Exactly solvable pieces for the spin-5/2 Heisenberg model on the triangle-decorated triakis triangular lattice, J = (1, 1, 1, 1, 1)

Spins 5/2 sit on the infinite triakis triangular lattice with an extra site joined to both ends of every bond. Its 2D cell has twelve sites (A, B1, B2, C1 to C3, D1 to D6), and A(1,0) is A shifted by (1,0) cells. Each cell's 27 bonds form five symmetry classes:
class 1, J₁ = 1: A–A(1,0), A–A(0,1), A–A(1,−1) (original bonds, making a connected net)
class 2, J₂ = 1: A–C1, A–C1(1,0), A–C2, A–C2(0,−1), A–C3, A–C3(1,−1) (making a connected net)
class 3, J₃ = 1: A–B1, A–B1(−1,0), A–B1(0,−1), A–B2, A–B2(1,0), A–B2(0,1) (original bonds, making a connected net)
class 4, J₄ = 1: A–D1, A–D2, A–D3(−1,0), A–D4, A–D5(1,0), A–D6 (making six-arm stars)
class 5, J₅ = 1: B1–D2, B1–D3, B1–D4(0,1), B2–D1, B2–D5, B2–D6(0,−1) (making three-arm stars)
H = Σ J Sᵢ·Sⱼ counts each bond once, with ħ = 1. Bound the ground-state energy per site, e.

Decimal bounds are rounded outwards (lower ones down, upper ones up). Gaps and percentages come from the printed numbers.

Let cₖ be the mean of ⟨S·S⟩ over class k. The classes have 1/4, 1/2, 1/2, 1/2 and 1/2 bonds per site, so e = (1/4)c₁ + (1/2)c₂ + (1/2)c₃ + (1/2)c₄ + (1/2)c₅. An operator inequality on a small piece, averaged over its symmetry copies, constrains c₁, c₂, c₃, c₄ and c₅ in any state. Minimizing e under such constraints gives a lower bound. A piece's sites are numbered as listed, and a sum of spins shares its letter with its quantum number.

Single bonds allow −35/4 ≤ c₁, c₂, c₃, c₄, c₅ ≤ 25/4, so e ≥ −315/16, with the optimum c = (−35/4, −35/4, −35/4, −35/4, −35/4).

Stars.
(a) On the six-arm star {B1, A, D2, D3, A(1,0), A(0,1), D4(0,1)}, K = S₂+…+S₇ and T = S₁+K give S₁·K = (1/2)T(T+1) − (1/2)K(K+1) − 35/8, with minimum −40 at (K, T) = (15, 25/2) (next −75/2 at (14, 23/2), then −35 at (13, 21/2)). Its bonds 1–2, 1–5, 1–6 (class 3) and 1–3, 1–4, 1–7 (class 5) give 3c₃ + 3c₅ ≥ −40, which the last optimum's −105/2 violates.
(b) On the twelve-arm star {A, C1, C2, C3, D1, D2, D4, D6, C1(1,0), C2(0,−1), D3(−1,0), D5(1,0), C3(1,−1)}, K = S₂+…+S₁₃ and T = S₁+K give S₁·K = (1/2)T(T+1) − (1/2)K(K+1) − 35/8, with minimum −155/2 at (K, T) = (30, 55/2) (next −75 at (29, 53/2), then −145/2 at (28, 51/2)). Its six class-2 and six class-4 bonds give 6c₂ + 6c₄ ≥ −155/2, which the last optimum's −105 violates.
(c) On the 18-arm star {A, C1, C2, C3, D1, D2, D4, D6, A(1,0), A(−1,0), A(0,1), A(0,−1), C1(1,0), C2(0,−1), D3(−1,0), D5(1,0), A(1,−1), A(−1,1), C3(1,−1)}, K = S₂+…+S₁₉ and T = S₁+K give S₁·K = (1/2)T(T+1) − (1/2)K(K+1) − 35/8, with minimum −115 at (K, T) = (45, 85/2) (next −225/2 at (44, 83/2), then −110 at (43, 81/2)). Its six class-1, six class-2 and six class-4 bonds give 6c₁ + 6c₂ + 6c₄ ≥ −115, which the last optimum's −315/2 violates.
By (a), (b) and (c), e = (1/6)(3c₃ + 3c₅) + (1/24)(6c₂ + 6c₄) + (1/24)(6c₁ + 6c₂ + 6c₄) ≥ −20/3 − 155/48 − 115/24 = −235/16, now at c = (−25/4, −25/4, −25/4, −20/3, −85/12).

Simplices.
(d) On the triangle {A, C1, A(−1,0)}, T = S₁+S₂+S₃ gives S₁·S₂ + S₁·S₃ + S₂·S₃ = (1/2)T(T+1) − 105/8, with minimum −51/4 at T = 1/2 (next −45/4 at 3/2, then −35/4 at 5/2). Its bonds 1–3 (class 1) and 1–2, 2–3 (class 2) give c₁ + 2c₂ ≥ −51/4, which the last optimum's −75/4 violates.
(e) The triangle {A, B1, D2} has the levels of (d). Its bonds 1–2 (class 3), 1–3 (class 4) and 2–3 (class 5) give c₃ + c₄ + c₅ ≥ −51/4, which the last optimum's −20 violates.
By (d) and (e), e = (1/4)(c₁ + 2c₂) + (1/2)(c₃ + c₄ + c₅) ≥ −51/16 − 51/8 = −153/16, now at c = (17/36, −119/18, −227/36, 7/12, −253/36).

Complete multipartite pieces gain nothing, as c = (17/36, −119/18, −227/36, 7/12, −253/36) still satisfies all 15 inequalities kept for these pieces, which aren't listed here.

Pieces with weighted inner bonds.
(f) On the three-triangle windmill {B1, A, D2, D3, A(1,0), A(0,1), D4(0,1)}, K = S₂+S₃, L = S₄+S₅, M = S₆+S₇, N = K+L+M and T = S₁+N give 4S₁·N + 5S₆·S₇ + 5S₄·S₅ + 5S₂·S₃ = 2T(T+1) − 2N(N+1) + (5/2)M(M+1) + (5/2)L(L+1) + (5/2)K(K+1) − 595/4, with minimum −625/4 at (K, L, M, N, T) = (1, 1, 1, 3, 1/2), (1, 1, 2, 4, 3/2), (1, 2, 2, 5, 5/2) and (2, 2, 2, 6, 7/2) (next −605/4), up to swapping like groups of sites. Its bonds 1–2, 1–5, 1–6 (class 3), 2–3, 4–5, 6–7 (class 4) and 1–3, 1–4, 1–7 (class 5), counted with their weights, give 12c₃ + 15c₄ + 12c₅ ≥ −625/4, which the last optimum's −605/4 satisfies.
(g) On the three-triangle windmill {B1, A, D2, D3, A(1,0), A(0,1), D4(0,1)}, K = S₂+S₃, L = S₄+S₅, M = S₆+S₇, N = K+L+M and T = S₁+N give 6S₁·N + 5S₆·S₇ + 5S₄·S₅ + 5S₂·S₃ = 3T(T+1) − 3N(N+1) + (5/2)M(M+1) + (5/2)L(L+1) + (5/2)K(K+1) − 315/2, with minimum −765/4 at (K, L, M, N, T) = (2, 2, 2, 6, 7/2), (2, 2, 3, 7, 9/2), (2, 3, 3, 8, 11/2) and (3, 3, 3, 9, 13/2) (next −745/4), up to swapping like groups of sites. Its bonds 1–2, 1–5, 1–6 (class 3), 2–3, 4–5, 6–7 (class 4) and 1–3, 1–4, 1–7 (class 5), counted with their weights, give 18c₃ + 15c₄ + 18c₅ ≥ −765/4, which the last optimum's −925/4 violates.
By (d), (f) and (g), e = (1/4)(c₁ + 2c₂) + (1/60)(12c₃ + 15c₄ + 12c₅) + (1/60)(18c₃ + 15c₄ + 18c₅) ≥ −51/16 − 125/48 − 51/16 = −431/48, now at c = (−11/4, −5, −93/44, −23/4, −491/132).

Trial states give upper bounds.
Point the spins in a plane, with A at 0°, B1 at 120°, B2 at 240°, C1 at 180°, C2 at 120°, C3 at 120°, D1 at 120°, D2 at 240°, D3 at 240°, D4 at 120°, D5 at 120°, D6 at 240°, and turn them by 0° and 240° per cell along the two axes. Then c₁ = (25/12)cos 0° + (25/6)cos 120°, c₂ = (25/6)cos 120° + (25/12)cos 180°, c₃ = (25/4)cos 120°, c₄ = (25/4)cos 120° and c₅ = (25/4)cos 120°, so e ≤ −325/48 < −6.7708.
Put B2, C1, C2, C3, D2, D3 and D4 down and A, B1, D1, D5 and D6 up in every cell. Then 0 of 3, 6 of 6, 3 of 6, 3 of 6 and 6 of 6 bonds are antiparallel, so c = (25/4, −25/4, 0, 0, −25/4) and e ≤ −75/16 = −4.6875.
On each antiparallel bond of class 2, 4 or 5, with i up and j down, now apply exp(−2iθ SˣᵢSʸⱼ), and write s = sin θ, u = cos θ. These gates commute, and a partner of spin S shortens a site's mean spin by u^(2S). Summing 2S over a site's partners gives m = 45 (A), 15 (B1, B2), 10 (C1, C2, C3, D2, D3, D4) and 5 (D1, D5, D6). With g = uᵐ⁻¹, a gated bond's ⟨S·S⟩ is multiplied by gᵢgⱼ + s(gᵢ + gⱼ), and any other's by u^(2S) for each partner that its ends don't share:
  c₁ = (25/4)u⁸⁰
  c₂ = −(25/4)u⁵³ − (25/4)su⁹ − (25/4)su⁴⁴
  c₃ = (25/8)u⁵⁰ − (25/8)u⁶⁰
  c₄ = (25/8)u⁵⁰ − (25/8)u⁵³ − (25/8)su⁹ − (25/8)su⁴⁴
  c₅ = −(25/8)u¹⁸ − (25/8)u²³ − (25/8)su⁴ − (25/8)su⁹ − (25/4)su¹⁴
At s = 0.1, c ≈ (4.1811, −5.8870, 0.1191, −0.5128, −6.8262) and e ≤ −5.5081.
Or isolate the two-arm star {A, C1, C2} and the three-arm stars {B1, D2, D3, D4(0,1)} and {B2, D1, D5, D6(0,−1)}, repeated in every cell, and leave the other spin unpolarized. Rotation-averaged ground states make all other bonds vanish. On {A, C1, C2}, K = S₂+S₃ and T = S₁+K give S₁·K = (1/2)T(T+1) − (1/2)K(K+1) − 35/8, with minimum −15 at (K, T) = (5, 5/2). On {B1, D2, D3, D4(0,1)}, K = S₂+S₃+S₄ and T = S₁+K give S₁·K = (1/2)T(T+1) − (1/2)K(K+1) − 35/8, with minimum −85/4 at (K, T) = (15/2, 5). So e ≤ (−15 − 2 × 85/4)/12 = −115/24 < −4.7916.

Each row keeps the pieces above it, except in the last column. Gaps run from the exact fractions above to the −325/48 of the coplanar state, relative to its magnitude.
pieces added | inequalities kept for these pieces (the strongest for each left side) | e ≥ | gap | e ≥ from these and single bonds
single bonds | 10 | −19.6875 | 191% | −19.6875
stars | 22 | −14.6875 | 117% | −14.6875
simplices | 5 | −9.5625 | 41% | −9.5625
complete multipartite pieces | 15 | −9.5625 | 41% | −17.8125
pieces with weighted inner bonds | 669 | −8.9792 | 33% | −9.0487
The last column also rests on:
  c₁ + c₃ + c₄ + c₅ ≥ −30, from equal weights on the square {A, B1, D2, A(1,0)} (opposite corners first)
  2c₂ + 2c₃ ≥ −30, from equal weights on the square {A, A(1,0), B1, C1(1,0)} (opposite corners first)
  5c₁ + 16c₂ ≥ −375/4, from weights 8 (1–2, 1–3) and 5 (2–3) on the triangle {C1, A, A(−1,0)}
  4c₁ + 2c₂ ≥ −47/2, from weights 2 (3–4) and 1 (1–3, 1–4, 2–3, 2–4) on the braced square {A(0,1), C1(1,0), A, A(1,0)}
  for complete multipartite pieces, e = (1/4)c₂ + (1/4)c₄ + (1/4)c₅ + (1/4)(c₁ + c₃ + c₄ + c₅) + (1/8)(2c₂ + 2c₃) ≥ −35/16 − 35/16 − 35/16 − 15/2 − 15/4 = −285/16
  for pieces with weighted inner bonds, e = (1/36)(5c₁ + 16c₂) + (1/36)(4c₁ + 2c₂) + (1/60)(12c₃ + 15c₄ + 12c₅) + (1/60)(18c₃ + 15c₄ + 18c₅) ≥ −125/48 − 47/72 − 125/48 − 51/16 = −1303/144
Of the inequalities kept in all rows together, 700 aren't printed above, as no bound in the table needs them.

So −8.9792 ≤ e ≤ −6.7708. The coplanar state, with c = (0, −25/6, −25/8, −25/8, −25/8), leaves slack 53/12 in (d), 275/8 in (f) and 255/8 in (g). Multiplied by 1/4, 1/60 and 1/60, that is 50%, 26% and 24% of the gap of 53/24. With e ≤ −325/48, single bonds and the lettered inequalities force c₂ ≤ 2.417; c₄ ≤ 6.167.